The low levels of Li₂H₈¹³⁺ as an octagonal bipyramid

Nuclei 1–8 (charge 1) are at height z = 0, 1.56 from the z axis, at azimuths 0°, 45°, …, 315°; nucleus 9 (charge 3) is at (0,0,0.72); nucleus 10 (charge 3) is at (0,0,−0.72). They are held fixed. An electron in ℝ³, at distances r₁, …, r₁₀ from them, has H = −½Δ − 1/r₁ − … − 1/r₈ − 3/r₉ − 3/r₁₀ in atomic units. Which levels lie below −6.125, and in what order?

Bounds are rounded outwards (lower ones down, upper ones up). Gaps come from the printed bounds.

The point group D₈h makes the sites within {1–8} and {9,10} equivalent. Its 14 symmetry sectors are named here by a function that belongs to each, about the centroid, (s) being the invariant one and φ the azimuth; (x,y), (xy), (xz), (xyz), (cos 3φ) and (z cos 3φ) are 2-fold. The second level of (s) is called 2(s). One s orbital on each of the 10 sites spans 2×(s), (x,y), (z), (xy), (cos 3φ) and (cos 4φ), and the 30 p orbitals span 2×(s), 3×(x,y), 2×(z), 2×(xy), 2×(xz), (xyz), 2×(cos 3φ), (z cos 3φ), (cos 4φ), (sin 4φ), (z cos 4φ) and (sin 8φ).

The table gives the distances Rᵢⱼ and, from their unrounded values, the potential of the other charges Zⱼ and ⟨H⟩ (rounded up) in each nucleus's own 1s orbital.
site | to 1–8 | to 9,10 | Σ Zⱼ/Rᵢⱼ | 1s energy
1 | 1.19 (×2), 2.21 (×2), 2.88 (×2), 3.12 | 1.72 (×2) | 7.09 | −6.89
9 | 1.72 (×8) | 1.44 | 6.74 | −11.2

By Birman–Schwinger, the levels below −(3.5)²/2 are as many as the eigenvalues above 3.5 of Σ ZᵢPᵢₙ/n, where Zᵢ is site i's charge and Pᵢₙ projects on its shell n of Sturmians (hydrogen orbitals with exponent 3.5) in the inner product of −½Δ + 6.125. Past shell N, replacing 1/n by 0 can only lower that count, and by 1/(N+1) only raise it. The larger count is finite once 14/(N+1) < 3.5, from N = 4 on. Interval arithmetic gives these numbers of levels in each sector, and of states in all:
N | (s) | (x,y) | (z) | (xy) | (xz) | others | states | time
2 | ≥0 | ≥0 | ≥0 | ≥0 | ≥0 | ≥0 | ≥0 | 20 ms
3 | ≥1 | ≥0 | ≥0 | ≥0 | ≥0 | ≥0 | ≥1 | 30 ms
4 | 1–4 | 1–2 | 1–3 | 0–1 | 0–1 | 0–2 | 4–18 | 60 ms
6 | 3 | 1 | 1–2 | 0–1 | 0–1 | 0 | 6–11 | 0.1 s
8 | 3 | 1 | 1–2 | 1 | 1 | 0 | 10–11 | 0.3 s
12 | 3 | 1 | 1 | 1 | 1 | 0 | 10 | 1.6 s
So exactly 10 states, not counting spin, lie below −6.125.

Moving the exponent from 3.5 until a count changes encloses each level E.
level | N=4 (0.2 s) | N=8 (0.4 s) | N=16 (7.2 s) | functions | last gap/(−E)
1(s) | [−13.9, −9.3] | [−11.93, −11.50] | [−11.769, −11.706] | 616 | 0.5%
2(s) | [−9.40, −5.33] | [−8.04, −7.69] | [−7.910, −7.862] | 616 | 0.6%
3(s) | [−7.73, −4.24] | [−6.82, −6.69] | [−6.786, −6.775] | 616 | 0.2%
1(x,y) | [−8.76, −6.44] | [−8.305, −8.270] | [−8.2962, −8.2935] | 1010 | 0.03%
1(z) | [−13.6, −7.4] | [−11.14, −10.48] | [−10.884, −10.786] | 544 | 0.9%
1(xy) | [−7.61, −4.65] | [−6.829, −6.737] | [−6.8104, −6.8051] | 1000 | 0.08%
1(xz) | [−7.23, −4.02] | [−6.406, −6.337] | [−6.3935, −6.3906] | 874 | 0.05%
Of 18 pairs of levels in different sectors, these columns order 4, 17 and 18. N = 16 proves 1(s) < 1(z) < 1(x,y) < 2(s) < 1(xy) < 3(s) < 1(xz).

The first excitation, to 1(z), costs between 0.822 and 0.983.

With all lengths times 0.5, N = 16 gives 1(s) in [−19.421, −19.405], 1(z) in [−14.751, −14.717], 1(x,y) in [−13.3813, −13.3786], 2(s) in [−11.04, −11.02], 1(xy) in [−9.6050, −9.6012], 3(s) in [−8.9813, −8.9779] and 1(xz) in [−8.64267, −8.64174]. So these levels have the same order at both sizes.